Consistent marginals for the spin-(½, 1) compass comb

Each cell n ∈ ℤ has spins aₙ and bₙ of lengths ½ and 1 (ħ = 1), and

H = Σₙ [−aˣₙaˣₙ₊₁ + 0.5 aᶻₙbᶻₙ].

Bound the ground-state energy per cell, e, by requiring a cluster's density matrix to look translation invariant.

Gaps and percentages come from the printed, rounded numbers.

On the consecutive sites a₁, b₁, a₂, b₂, a₃, b₃, a₄ (written a₁…a₄), sharing each term equally among its copies gives

K = −(1/3) (aˣ₁aˣ₂ + aˣ₂aˣ₃ + aˣ₃aˣ₄) + (1/6) (aᶻ₁bᶻ₁ + aᶻ₂bᶻ₂ + aᶻ₃bᶻ₃),

whose translates add up to H. The sectors of K begin at −0.335612 for even parity of the number of steps down from all spins up and −0.335612 for odd. So e ≥ −0.33562 (bounds are verified and rounded outwards). Averaged over translations, the true state has the same reduced density matrix (marginal) on a₁…a₃ and a₂…a₄, and minimizing ⟨K⟩ under that condition raises the bound to −0.32665. To see what matters, each row below requires one more operator to have the same mean on all its copies in the cluster. Each was picked for its gain and simplicity, from up to 13 tried at that step.

operator | copies' means in the previous optimal density matrix | e ≥ | part of the full gain so far
aˣₙaˣₙ₊₁ | 0.136, 0.163, 0.204 | −0.32995 | 63%
aᶻₙbᶻₙ | −0.367, −0.303, −0.333 | −0.32665 | 100%

The multipliers of these conditions add terms that cancel between translates. Rounded, they give the certificate

K′ = −0.35 aˣ₁aˣ₂ − 0.5 aˣ₂aˣ₃ − 0.15 aˣ₃aˣ₄ + 0.05 aᶻ₁bᶻ₁ + 0.25 aᶻ₂bᶻ₂ + 0.2 aᶻ₃bᶻ₃.

The sectors of K′ begin at −0.32725 for even parity and −0.32725 for odd. So e ≥ −0.32725. The last row's −0.32665 uses the multipliers before rounding, in a separate certificate.

Matrix-product states of bond dimension χ give e ≤ −0.3181 (χ = 2), −0.31829 (χ = 4) and −0.3183 (χ = 8 to 32). The best product state found has −0.31250, so the correlation energy is about 0.00580. The table's three lower bounds impose no condition, equal means for the terms of H, and equal marginals. The gap from the third to −0.3183 is given relative to the correlation energy.

best cluster tried of each length | states | no condition | terms of H | marginals | gap | time
a₁b₁a₂ | 12 | −0.354 | −0.354 | −0.354 | 616% | 0.02 s
a₁…b₂ | 36 | −0.354 | −0.354 | −0.354 | 616% | 0.02 s
a₁…a₃ | 72 | −0.342 | −1/3 | −1/3 | 259% | 0.03 s
a₁…b₃ | 216 | −0.340 | −1/3 | −1/3 | 259% | 0.2 s
a₁…a₄ | 432 | −0.33562 | −0.32665 | −0.32665 | 144% | 1 s

Hence −0.32665 ≤ e ≤ −0.3183. The lower bound comes from the marginals on a₁…a₄, by a separate certificate that is not printed. On a₁…a₄, operators outside H add nothing to the digits of −0.32665.

uncertified mean | optimum on 7 spins | trial state
aˣₙaˣₙ₊₁ | 0.163 | 0.159
aᶻₙbᶻₙ | −0.327 | −0.318

With coefficient g on O = aᶻₙbᶻₙ, equal marginals within a₁…b₃ and freshly optimized trial states with χ ≤ 16 give:

g | e ≥ | e ≤ | product state | gap | ⟨O⟩ at the optimum | in the trial state
0.25 | −0.26934 | −0.26588 | −0.26563 | 14× | −0.167 | −0.129
0.5 | −1/3 | −0.3183 | −0.31250 | 259% | −0.333 | −0.318
0.75 | −0.429 | −0.417 | −0.391 | 46% | −0.419 | −0.439
1 | −0.5387 | −0.5317 | −0.5000 | 22% | −0.455 | −0.467
1.5 | −0.7743 | −0.7709 | −0.7500 | 16% | −0.482 | −0.486